Ground state of a quantum graph with one independent loop and seven Dirichlet ends

The wires are AB, BC, BD, BE, DH, EF, FG, FH, GI, GJ, DO, EO, HO, IO, IO, JO, JO of length 1. On each, the Hamiltonian is −d²/dx². At an end marked O, ψ = 0. At the vertices A to J, ψ is continuous and its outgoing slopes add up to zero. Bound the lowest level λ₁.

Bounds are rounded outwards (lower ones down, upper ones up), and the tabulated energies are rounded up. Gaps come from the printed bounds.

The total length is 17, and cutting AB or BC would isolate a part from O, so rearrangement onto an interval with one free end gives λ₁ ≥ π²/1156 ≥ 0.00853.

The torsion function w solves −w″ = 1. Its vertex values, named after the vertices, obey Σ(own − neighbour's)/ℓ = Σℓ/2, summed over a vertex's wires, of lengths ℓ:

2A − 2B = 1
−A + 4B − C − D − E = 2
−2B + 2C = 1
−2B + 6D − 2H = 3
−2B + 6E − 2F = 3
−2E + 6F − 2G − 2H = 3
−2F + 6G − 2I − 2J = 3
−2D − 2F + 6H = 3
−2G + 6I = 3
−2G + 6J = 3

So (A, B, C, D, E, F, G, H, I, J) = (402, 361, 402, 229, 247, 257, 198, 203, 107, 107)/82.

wire | ℓ | w, with x from the first end | maximum | ∫w | ∫w²
AB | 1 | 201/41 − x²/2 | 201/41 at A | 4.7358 | 22.450
BC | 1 | 361/82 + x − x²/2 | 201/41 at C | 4.7358 | 22.450
BD | 1 | 361/82 − 91x/82 − x²/2 | 4.402 at B | 3.6809 | 13.766
BE | 1 | 361/82 − 73x/82 − x²/2 | 4.402 at B | 3.7907 | 14.531
DH | 1 | 229/82 + 15x/82 − x²/2 | 2.809 at x = 15/82 | 2.7175 | 7.394
EF | 1 | 247/82 + 51x/82 − x²/2 | 3.206 at x = 51/82 | 3.1565 | 9.966
FG | 1 | 257/82 − 9x/41 − x²/2 | 3.134 at F | 2.8577 | 8.211
FH | 1 | 257/82 − 13x/82 − x²/2 | 3.134 at F | 2.8882 | 8.379
GI | 1 | 99/41 − 25x/41 − x²/2 | 99/41 at G | 1.9431 | 3.880
GJ | 1 | 99/41 − 25x/41 − x²/2 | 99/41 at G | 1.9431 | 3.880
DO | 1 | 229/82 − 94x/41 − x²/2 | 2.793 at D | 1.4797 | 2.841
EO | 1 | 247/82 − 103x/41 − x²/2 | 3.012 at E | 1.5894 | 3.284
HO | 1 | 203/82 − 81x/41 − x²/2 | 2.476 at H | 1.3211 | 2.258
IO | 1 | 107/82 − 33x/41 − x²/2 | 1.305 at I | 0.7358 | 0.685
IO | 1 | 107/82 − 33x/41 − x²/2 | 1.305 at I | 0.7358 | 0.685
JO | 1 | 107/82 − 33x/41 − x²/2 | 1.305 at J | 0.7358 | 0.685
JO | 1 | 107/82 − 33x/41 − x²/2 | 1.305 at J | 0.7358 | 0.685

For a positive function, the least value of −w″/w is a lower bound (Barta), so λ₁ ≥ 1/max w ≥ 0.2039. As a trial state, w gives λ₁ ≤ ∫w/∫w² ≈ 39.783/126.03, at most 0.3157.

Grounding one more vertex (ψ = 0 there) gives a lowest level of at most λ₂. The new torsion function peaks at 2.652 for A, 2.131 for B, 2.652 for C, 3.065 for D, 2.935 for E, 3.790 for F, 9/2 for G, 3.972 for H, 4.803 for I and 4.803 for J. With B grounded it has A = 1/2, C = 1/2, D = 315/313, E = 741/626, F = 642/313, G = 1221/626, H = 951/626, I = 360/313, J = 360/313 and peaks on FG, so Barta gives λ₂ ≥ 0.469.

The energy of w is 39.783/126.03 ≈ 0.31566, and its variance is 17/126.03 − 0.31566² ≈ 0.03525. Temple's bound is 0.31566 − 0.03525/(0.469 − 0.31566), so λ₁ ≥ 0.0857, no better than Barta's 0.2039. Each further step solves −v″ = w and replaces w by v. The table gives its energy and variance, and Temple's bound both with λ₂ ≥ 0.469 and with λ₂ ≥ 0.765, which an exact count of levels proves.

step | upper | variance | lower, with 0.469 | with 0.765 | smaller gap/upper | time so far
1 | 0.3157 | 0.03525 | 0.0857 | 0.2372 | 25% | <1 ms
2 | 0.2906 | 0.00178 | 0.2806 | 0.2868 | 1.3% | 2 ms
3 | 0.2875455 | 0.0002367 | 0.28624 | 0.28704 | 0.18% | 4 ms
4 | 0.287123 | 3.3×10⁻⁵ | 0.286941 | 0.287053 | 0.024% | 7 ms